Choosing moments to bound the energy of a C₁₈H₁₂ hydrocarbon with one square, two hexagons and one octagon in the Pariser–Parr–Pople model

The molecule is C₁₈H₁₂, with the SMILES C1=CC=CC2=CC3=CC4=CC=C4C=C3C=C2C=C1. Its 18 carbons, numbered in that order, have one π orbital each, and the 21 bonds are 1–2–…–18, 1–18, 5–16, 7–14 and 9–12. The Hamiltonian is H = −t Σ hᵢⱼ + U Σ nᵢ↑nᵢ↓ + Σ Vᵢⱼ(nᵢ − 1)(nⱼ − 1), where hᵢⱼ = Σσ (c†ᵢσ cⱼσ + h.c.) hops along a bond. Here t = 2.4 eV and U = 11.13 eV. The geometry is idealized as flat, with bonds of 1.4 Å and regular rings. The last sum has each pair of atoms once. At r Å apart, Vᵢⱼ is the Mataga–Nishimoto form U/(1 + Ur/14.4) rounded to 0.01 eV, which at the shortest distances gives 5.35 eV at 1.40 Å, 4.40 eV at 1.98 Å and 4.10 eV at 2.22 Å.

E₀ is the lowest energy of this finite lattice model with 18 π electrons. Which of nine families of constraints raise a lower bound on it most cheaply?

Bounds are rounded outwards (lower ones down, upper ones up). Unless stated otherwise, gaps and percentages come from the printed numbers.

The Hückel levels are ±5.965, ±5.289, ±4.325, ±3.711, ±3.454, ±2.993, ±1.678, ±1.068 and ±0.282 eV, so 18 free electrons close a shell below a gap of 0.564 eV, at a total of −57.53 eV. With the interaction, the best determinant found, which breaks spin symmetry with |n↑ − n↓| up to 0.68, gives E₀ ≤ −32.181 eV, and a matrix-product state of bond dimension 200 gives E₀ ≤ −35.495 eV. Their difference, 3.314 eV, serves as the correlation energy.

A ground state makes the matrix ⟨A†B⟩ positive semidefinite for A, B in any list of operators, and has ⟨A†(Σnᵢ − 18)⟩ = 0, so the least ⟨H⟩ under these conditions is a lower bound. The first list has 1, cᵢσ, nᵢ, nᵢ↑nᵢ↓, cᵢ↑cᵢ↓, the spins Sᵢ and their adjoints. Averaging over spin rotations, particle–hole conjugation and the twofold symmetry of H leaves 378 unknown moments, and the bound is −57.531 eV, which up to rounding is no better than dropping the interaction. No state has the optimal moments found. They make atom 5 empty, single and double with probabilities p₀ = 0.000, p₁ = 1.000 and p₂ = 0.000, for which Cauchy–Schwarz limits √(⟨h₄₅⟩² + ⟨h₅₆⟩² + ⟨h₅,₁₆⟩²) to √(8p₁)(√p₀ + √p₂) = 0.00, yet they have √(0.779² + 1.346² + 1.030²) = 1.87.

At atom 5 the equations of motion are
  [c₅↑, H] = −2.4c₄↑ − 2.4c₆↑ − 2.4c₁₆↑ + 11.13n₅↓c₅↑ + φc₅↑,
  [n₅↓c₅↑, H] = 11.13n₅↓c₅↑ + φn₅↓c₅↑ − 2.4(n₅↓c₄↑ − S⁻₅c₄↓ + c†₄↓c₅↑c₅↓) − 2.4(n₅↓c₆↑ − S⁻₅c₆↓ + c†₆↓c₅↑c₅↓) − 2.4(n₅↓c₁₆↑ − S⁻₅c₁₆↓ + c†₁₆↓c₅↑c₅↓),
where φ = 5.35(n₄ − 1) + 5.35(n₆ − 1) + 5.35(n₁₆ − 1) + 3.87(n₇ − 1) + … is the potential of the other atoms.
They suggest some of these nine candidates, each taken together with adjoints, spin-rotated images and i ↔ j:
- Hubbard operators: nᵢ↓cᵢ↑ on the 18 atoms
- bond hops: c†ᵢσ cⱼσ′ on the 21 bonds
- spin-dressed electrons: Sᶻᵢcⱼ↑ + S⁻ᵢcⱼ↓ on the 21 bonds
- charge-dressed electrons: nᵢcⱼ↑ on the 21 bonds
- spin-3/2 operators: S⁺ᵢcⱼ↓ on the 21 bonds
- spin-dressed Hubbard operators: Sᶻᵢ(nⱼ↓ − ½)cⱼ↑ + S⁻ᵢ(nⱼ↑ − ½)cⱼ↓ on the 21 bonds
- distant pairs: cᵢσ cₖσ′ on the 28 pairs i, k two bonds apart
- two-site density matrices: ρ ⪰ 0 on the 21 bonds
- three-site density matrices: ρ ⪰ 0 on the 30 connected triples

Each round tries every candidate left. The table gives the share of the remaining gap that it closes, and in brackets the moments that it adds. Of those that close at least 2% and a third of the round's largest share, the best per added moment is kept. A row ends when its family is kept, and too large means over 3500 moments. Nothing tried in round 6 reaches 2%, so we stop there. Figures for sets whose bounds aren't printed use unrounded values.

candidate | round 1 | round 2 | round 3 | round 4 | round 5 | round 6
Hubbard operators | 69% (117)
bond hops | 71% (607) | 37% (607) | 17% (592) | 29% (577)
spin-dressed electrons | 0% (384) | 19% (539) | 28% (899)
charge-dressed electrons | 43% (384) | 39% (539)
spin-3/2 operators | 0% (246) | 0% (233) | 0% (233) | 4% (188) | <0.1% (188) | 0% (188)
spin-dressed Hubbard operators | 0% (414) | 5% (539) | 10% (899) | 5% (1244) | too large | too large
distant pairs | 0% (644) | 0% (616) | 0% (616) | 3% (616) | <0.1% (547) | <0.1% (547)
two-site density matrices | 23% (13) | 1% (0) | 0% (0) | 0% (0) | 1% (0) | 0% (0)
three-site density matrices | 53% (551) | 24% (510) | 5% (435) | 9% (360) | 12% (315)

round | added | moments | largest block | seconds for the kept set | E₀ ≥ | gap/correlation energy
1 | Hubbard operators | 495 | 18 | 0.2 | −42.270 | 204%
2 | charge-dressed electrons | 1034 | 39 | 1.1 | −39.655 | 126%
3 | spin-dressed electrons | 1933 | 60 | 6.5 | −38.489 | 90%
4 | bond hops | 2510 | 60 | 13 | −37.611 | 64%
5 | three-site density matrices | 2825 | 60 | 15 | −37.353 | 56%

The spin-dressed electrons work together with the Hubbard operators: they raise the bound by under 0.001 eV in round 1, but by 1.303 eV in round 2. Once the Hubbard operators are in, the gain from bond hops falls from 15.650 eV to 2.503 eV. Leaving one family out of the final set multiplies its gap by 1.43 (Hubbard operators), 1.20 (charge-dressed electrons), 1.68 (spin-dressed electrons), 1.47 (bond hops) and 1.14 (three-site density matrices).

Here are some uncertified moments of the optima found, beside the symmetry-averaged trial state's. Spin correlations are left out where the energy needn't fix them yet.

moment | round 1 | round 2 | round 5 | trial state
⟨n₁↑n₁↓⟩ | 0.137 | 0.129 | 0.140 | 0.141
⟨n₃↑n₃↓⟩ | 0.141 | 0.136 | 0.142 | 0.144
⟨n₄↑n₄↓⟩ | 0.123 | 0.124 | 0.137 | 0.137
⟨n₅↑n₅↓⟩ | 0.165 | 0.159 | 0.166 | 0.172
⟨n₆↑n₆↓⟩ | 0.131 | 0.133 | 0.144 | 0.156
⟨n₇↑n₇↓⟩ | 0.171 | 0.163 | 0.170 | 0.179
⟨n₈↑n₈↓⟩ | 0.137 | 0.136 | 0.145 | 0.152
⟨h₁₂⟩ | 1.198 | 1.168 | 1.223 | 1.336
⟨h₁,₁₈⟩ | 1.135 | 1.105 | 1.029 | 0.864
⟨h₃₄⟩ | 1.238 | 1.219 | 1.250 | 1.378
⟨h₄₅⟩ | 0.977 | 0.974 | 0.928 | 0.740
⟨h₅₆⟩ | 1.147 | 1.129 | 1.152 | 1.217
⟨h₅,₁₆⟩ | 0.911 | 0.873 | 0.871 | 0.938
⟨h₆₇⟩ | 1.092 | 1.093 | 1.084 | 1.045
⟨S₁·S₂⟩ | – | – | −0.335 | −0.376
⟨S₁·S₁₈⟩ | – | – | −0.250 | −0.177
⟨S₃·S₄⟩ | – | – | −0.345 | −0.394
⟨S₄·S₅⟩ | – | – | −0.200 | −0.125
⟨S₅·S₆⟩ | – | – | −0.270 | −0.272
⟨S₅·S₁₆⟩ | – | – | −0.143 | −0.163

With the multipliers checked in interval arithmetic, the families kept give −37.353 ≤ E₀ ≤ −35.495 eV. For the plain Hubbard model on the same graph, in units of t, here is the bracket with the first list and Hubbard operators, and the share of it that one more family closes.

model | Hubbard, U = 1t | Hubbard, U = 2t | Hubbard, U = 4t
E₀ ≤ | −19.806 | −16.346 | −11.365
E₀ ≥ | −20.228 | −17.401 | −13.349
bond hops | 0% | 0% | 0%
spin-dressed electrons | 49% | 53% | 52%
charge-dressed electrons | 9% | 11% | 14%
spin-3/2 operators | 0% | 0% | 0%
spin-dressed Hubbard operators | 10% | 14% | 23%
distant pairs | 0% | 0% | 0%
two-site density matrices | 0% | 0% | 0%
three-site density matrices | 4% | 7% | 15%